A conformal image of the disc, of degree 9

The region is the image of |z| < 1 under f = z + 3z⁴/40 − 3z⁵/50 − z⁷/70 + z⁹/45. Bound the lowest eigenvalue λ of the continuum −∇² with a hard wall.

Bounds are rounded outwards (lower ones down, upper ones up). Gaps and percentages come from the printed bounds.

Here f′ = 1 + 3z³/10 − 3z⁴/10 − z⁶/10 + z⁸/5, and 3/10 + 3/10 + 1/10 + 1/5 ≤ 1, so Re f′ > 0 and f is one-to-one. Pulled back to the disc, with z = r exp(iθ), the problem is −∇²ψ = λ|f′|²ψ. The area is π(1 + 9/400 + 9/500 + 1/700 + 1/225) ≤ 1.04638π, so with j = 2.4048255…, Faber–Krahn gives λ ≥ j²/1.04638 ≥ 5.526. The trial state 1 − r² gives λ ≤ 1/(1/6 + 3/4000 + 3/7000 + 1/50400 + 1/24750) ≤ 5.956. The torsion function solves −∇²w₁ = |f′|² term by term:

source | term of w₁ | ∫source×w₁/π
1 | (1 − r²)/4 | 0.1270308
9r⁶/100 | 9(1 − r⁸)/6400 | 0.0011547
9r⁸/100 | 9(1 − r¹⁰)/10000 | 0.0007713
r¹²/100 | (1 − r¹⁴)/19600 | 0.0000460
r¹⁶/25 | (1 − r¹⁸)/8100 | 0.0001148
−9r⁷/50 × cos θ | −9(r − r⁹)/4000 × cos θ | 0.0000180
3r¹⁰/50 × cos 2θ | 3(r² − r¹²)/7000 × cos 2θ | 0.0000004
−r¹⁴/25 × cos 2θ | −(r² − r¹⁶)/6300 × cos 2θ | −0.0000002
3r³/5 × cos 3θ | 3(r³ − r⁵)/80 × cos 3θ | 0.0005424
−3r⁹/50 × cos 3θ | −3(r³ − r¹¹)/5600 × cos 3θ | −0.0000193
−3r⁴/5 × cos 4θ | −3(r⁴ − r⁶)/100 × cos 4θ | 1/3125
−3r¹²/25 × cos 4θ | −(r⁴ − r¹⁴)/1500 × cos 4θ | 0.0000216
3r¹¹/25 × cos 5θ | (r⁵ − r¹³)/1200 × cos 5θ | 0.0000017
−r⁶/5 × cos 6θ | −(r⁶ − r⁸)/140 × cos 6θ | 0.0000128
2r⁸/5 × cos 8θ | (r⁸ − r¹⁰)/90 × cos 8θ | 0.0000247

The last column adds up to m₁ ≤ 0.13004. The disc with the same torsional rigidity πm₁ has a lower level (Kohler-Jobin), so λ ≥ j²/√(8m₁) ≥ 5.6700. Iterate −∇²wₙ₊₁ = |f′|²wₙ exactly, with mₙ = ∫|f′|²wₙ/π and m₀ = area/π. Then wₙ has the energy m₂ₙ₋₁/m₂ₙ, an upper bound, and the variance m₂ₙ₋₂/m₂ₙ − (m₂ₙ₋₁/m₂ₙ)². From below, Payne–Rayner's (∫ψ)² ≥ (4π/λ)∫ψ² gives λ²ⁿ⁺¹ ≥ 4/m₂ₙ, and Temple can use λ₂ ≥ 11, twice Faber–Krahn's bound (Krahn–Szegő).

n | m₂ₙ₋₁ | m₂ₙ | variance | Payne–Rayner | Temple | upper | Temple's gap/upper | time so far
1 | 0.130040 | 0.0217492 | 12.36 | 5.6868 | 3.517 | 5.980 | 41% | 7 ms
2 | 0.00376062 | 0.000653893 | 0.19 | 5.7188 | 5.715 | 5.752 | 0.64% | 60 ms
3 | 0.000113818 | 1.98155×10⁻⁵ | 0.0068 | 5.7261 | 5.7425 | 5.74389 | 0.024% | 0.2 s

The best mixtures of the first two, three and four iterates put λ in [5.727, 5.745], [5.743542, 5.743594] and [5.743588, 5.743590]. Against the last upper bound, Faber–Krahn is 3.8% too low, and Kohler-Jobin 1.3%.